Where are the electrons of Th⁴³⁺?

Th⁴³⁺ (silver-like thorium) has 47 electrons and a fixed nucleus, with H = Σᵢ(−½∇ᵢ² − 90/rᵢ) + W (continuum, nonrelativistic, atomic units), where W sums 1/rᵢⱼ over 1081 pairs. Let n count the electrons within R of the nucleus. Bound ⟨n⟩ in an exact ground state, of energy E, for R = 0.022, 0.076, 0.22 and 0.53 bohr.

Bounds are rounded outwards (lower ones down, upper ones up). The gap and percentages come from the printed numbers.

The Hartree–Fock determinant [Kr] 4d¹⁰ 4f ²F° gives E ≤ −23218. So for any number t, a lower bound L on H + tn gives, in the ground state, t⟨n⟩ ≥ L − E ≥ L + 23218. Smearing the 47 electrons to Gaussians of width s lowers their repulsion, and their difference from a screening charge (charges q shaped like exp(−r²/a²)) has a positive Coulomb energy. Dropping that square gives Onsager's inequality W ≥ Σᵢu(rᵢ) − D, with u(r) = maxₛ[Σq erf(r/√(a² + s²))/r − 1/(√(2π)s)] and D = ΣΣqq′/√(π(a² + a′²)). That leaves independent electrons, whose lowest levels we add up. At t = 0, (q, a) = (1.6, 0.016), (5.4, 0.044), (16.2, 0.11), (23.8, 0.29) gives D ≤ 5408.83 (the unrounded sum of self-energies near 63.8, 264, 952, 779 and cross terms near 208, 263, 148, 833, 494, 1403). At a few radii, with one term for each Gaussian and the smeared electron's self-energy last, adding the terms as rounded:

r | best s | u(r) | screened charge 90 − ru
0.01 | 0.012 | 83 + 131 + 165 + 92 − 33 = 438 | 85.6
0.02 | 0.014 | 65 + 124 + 163 + 92 − 28 = 416 | 81.7
0.05 | 0.023 | 31.6 + 91.3 + 152.5 + 91.4 − 17.3 = 349.5 | 72.5
0.1 | 0.037 | 16.0 + 53.2 + 125.9 + 88.4 − 10.8 = 272.7 | 62.7
0.2 | 0.065 | 8.0 + 27.0 + 78.8 + 78.4 − 6.1 = 186.1 | 52.8
0.5 | 0.17 | 3.20 + 10.80 + 32.38 + 45.91 − 2.35 = 89.94 | 45.0
1 | 0.42 | 1.60 + 5.40 + 16.18 + 23.67 − 0.95 = 45.90 | 44.1

Lower bounds on the filled levels of −½∇² − 90/r + u are 1s² −3626.98, 2s² −689.78, 2p⁶ −670.99, 3s² −225.61, 3p⁶ −216.35, 3d¹⁰ −198.71, 4s² −100.36, 4p⁶ −96.05, 4d¹⁰ −88.10, 4f −77.90, so E ≥ −18131.80 − 5408.83 ≥ −23541. That gap, 323 or 1.4% of the upper bound's size, gets divided by t, so t can't be small, while a large t distorts the atom.

The term tn is a barrier of radius R for t > 0, which bounds the count from below, and a well for t < 0, which bounds it from above. The screening is refitted each time. The table has the best t tried from a round series, and, if that gives information, a smaller and a larger one.

R | t | L | count
0.022 | 700 | −22214 | ≥ 1.4
0.022 | 1500 | −20836 | ≥ 1.5
0.022 | 3000 | −18709 | ≥ 1.5
0.022 | −700 | −24989 | ≤ 2.6
0.022 | −1500 | −26812 | ≤ 2.4
0.022 | −3000 | −30894 | ≤ 2.6
0.076 | 150 | −22091 | ≥ 7.5
0.076 | 300 | −20768 | ≥ 8.1
0.076 | 700 | −18065 | ≥ 7.3
0.076 | −150 | −25132 | ≤ 12.8
0.076 | −300 | −26884 | ≤ 12.3
0.076 | −700 | −32490 | ≤ 13.3
0.22 | 70 | −21621 | ≥ 22.8
0.22 | 150 | −19639 | ≥ 23.8
0.22 | 300 | −17394 | ≥ 19.4
0.22 | −30 | −24405 | ≤ 39.6
0.22 | −70 | −25632 | ≤ 34.5
0.22 | −150 | −28562 | ≤ 35.7
0.53 | 20 | −22628 | ≥ 29.5
0.53 | 50 | −21346 | ≥ 37.4
0.53 | 100 | −19714 | ≥ 35.0
0.53 | −1000 | −70460 | ≤ 47.3 (no information)

For the barrier of height 150 and radius 0.22, (q, a) = (1.8, 0.017), (6.3, 0.049), (8.4, 0.12), (30.3, 0.32) gives D ≤ 4324.26 and, per electron, the lower bounds 1s² −3533.16, 2s² −585.46, 2p⁶ −569.12, 3s² −152.33, 3p⁶ −139.21, 3d¹⁰ −112.67, 4s² −82.38, 4p⁶ −77.76, 4d¹⁰ −69.52, 4f −69.50, so H + tn ≥ −15314.60 − 4324.26 ≥ −19639. Hence ⟨n⟩ ≥ (−19639 + 23218)/150 ≥ 23.8. Keeping the screening of t = 0 would give only 22.5.

For the well of depth 70 and radius 0.22, (q, a) = (1.6, 0.016), (5.6, 0.044), (23.1, 0.13), (16.6, 0.26) gives D ≤ 6007.76 and, per electron, the lower bounds 1s² −3678.18, 2s² −741.19, 2p⁶ −722.34, 3s² −269.85, 3p⁶ −262.22, 3d¹⁰ −247.49, 4s² −103.71, 4p⁶ −99.69, 4f¹¹ −96.18, so H + tn ≥ −19624.24 − 6007.76 ≥ −25632. Hence ⟨n⟩ ≤ (−25632 + 23218)/(−70) ≤ 34.5. Keeping the screening of t = 0 would give only 35.2.

Taking the best rows, and that the count lies between 0 and 47:

R | subshells with ⟨r⟩ < R | determinant's count | certified count | enclosed charge 90 − ⟨n⟩
0.022 | 1s | 2.0 | 1.5 to 2.4 | 87.6 to 88.5
0.076 | 1s 2s 2p | 10.0 | 8.1 to 12.3 | 77.7 to 81.9
0.22 | 1s 2s 2p 3s 3p 3d | 28.1 | 23.8 to 34.5 | 55.5 to 66.2
0.53 | 1s 2s 2p 3s 3p 3d 4s 4p 4d 4f | 45.9 | 37.4 to 47.0 | 43.0 to 52.6

The intervals span 45%, 42%, 38% and 21% of the determinant's counts. On average at most 9.6 electrons lie beyond 0.53 bohr.